A moment hierarchy for spins 1 on a 22-site fragment of the honeycomb lattice

All 22 sites have spin s = 1. H = Σ J Sᵢ·Sⱼ over 27 bonds:
J = 1 on 1–2, 1–4, 2–5, 3–4, 3–7, 4–8, 5–9, 6–7, 6–10, 7–11, 8–9, 8–12, 9–13, 10–14, 11–12, 11–15, 12–16, 13–17, 14–15, 15–18, 16–17, 16–19, 17–20, 18–19, 19–21, 20–22, 21–22
It has 3.1×10¹⁰ states and 6 site symmetries. Enclose its ground-state energy E₀.

Bounds are rounded outwards (lower ones down, upper ones up). Gaps and percentages come from the printed bounds.

Luttinger–Tisza. As a matrix, J + diag(μ) ⪰ 0 for μ = 2 on {1,2,3,5,6,10,13,14,18,20,21,22} and 3 on {4,7,8,9,11,12,15,16,17,19}. Then H + ½Σ μSᵢ² is a sum of squares, and E₀ ≥ −½Σ μ s(s+1) = −½(12×2×2 + 10×3×2) ≥ −54.000. With s² instead, unentangled states have ⟨H⟩ ≥ −27.000.

Or split H into solvable pieces and their symmetry images, and add up the minima. S(A) sums the spins on the sites A:
  S₄·S(1,3,8) ≥ −1×(3 + 1) = −4 [6 images]
  S₁₂·S(8,11,16) ≥ −1×(3 + 1) = −4
  S₂·S(1,5) ≥ −1×(2 + 1) = −3; likewise S₁₀·S(6,14) and S₂₂·S(20,21)
So E₀ ≥ −6×4 − 4 − 3×3 = −37. Luttinger–Tisza's optimum would make S₄·S(1,3,8) ≈ −6.0, below its minimum.

Matrix-product states of spin 2 keeping 10, 30, 100 and 300 multiplets (16 s) certify E₀ ≤ −34.491, −34.731, −34.759 and −34.759. From below, minimize ⟨H⟩ over moments that obey ⟨O†O⟩ ≥ 0 for O in a growing span of operators, and two commutator conditions that any ground state meets. Quadratics are Sᵢ·Sⱼ, Sᵢ×Sⱼ and the symmetric traceless tensors SᵢᵃSⱼᵇ (also with i = j). Gaps are relative to the best trial energy, −34.759:
  the identity and the 22 spins, which is Luttinger–Tisza with the best μ (46 moments, <0.1 s): E₀ ≥ −54.000, gap 55%
  + quadratics on the 27 bonds (360 moments, 0.2 s): E₀ ≥ −36.138, gap 4.0%
  + quadratics on 69 pairs within distance 2 (1300 moments, 1 s): E₀ ≥ −35.468, gap 2.0%
  + ⟨[H, Sᵢ·Sⱼ×Sₖ]⟩ = 0 on connected sites (1300 moments, 1 s): no gain at this precision
  + ⟨[O†, [H, O]]⟩ ≥ 0 on bonds (1300 moments, 2 s): E₀ ≥ −35.467, gap 2.0%
  + Sᵢ(Sⱼ·Sₖ) and Sᵢ·Sⱼ×Sₖ on connected sites (4542 moments, 26 s): E₀ ≥ −35.078, gap 0.92%
So −1.5945 ≤ E₀/22 ≤ −1.5799. Entanglement gains at least −27 + 34.759 = 7.759, and the enclosure's width, 0.319, is 4.1% of that.

The quadratics gain 18.532 in reaching −35.468. That bound falls to −36.719 (7% of the gain lost) without Sᵢ·Sⱼ, falls to −43.587 (44% of the gain lost) without Sᵢ×Sⱼ and barely changes without the tensors.

Uncertified mean ⟨Sᵢ·Sⱼ⟩ in the last relaxation (trial state in brackets), for 51 of the 231 pairs:
  distance 1: −1.443 (−1.430) on 6 pairs like 1–2, −1.275 (−1.270) on 6 pairs like 1–4, −1.315 (−1.298) on 6 pairs like 3–4, −1.194 (−1.185) on 6 pairs like 4–8, −1.237 (−1.222) on 3 pairs like 8–12
  distance 2: 0.833 (0.824) on 6 pairs like 1–3, 0.910 (0.901) on 3 pairs like 1–5
  distance 3: −0.685 (−0.670) on 6 pairs like 1–7
  distance 4: 0.626 (0.598) on 3 pairs like 1–6
  distance 5: −0.548 (−0.532) on 6 pairs like 1–10
The pieces' gap of 6.4% arises as the trial state's unrounded correlations give S₄·S(1,3,8) ≈ −3.75 against −4, S₁₂·S(8,11,16) ≈ −3.67 against −4 and S₂·S(1,5) ≈ −2.86 against −3.

With ⟨H⟩ at most the trial energy, quadratics and commutators certify that in any ground state ⟨Sᵢ·Sⱼ⟩, averaged over the 6 pairs like 4–8, is in [−1.332, −0.959], out of [−2, 1]. Likewise 0.8 ≤ S(S+1) ≤ 17.8, so the total spin is between 1 and 3. As no loop is frustrated, Lieb–Mattis does better, and gives exactly 2.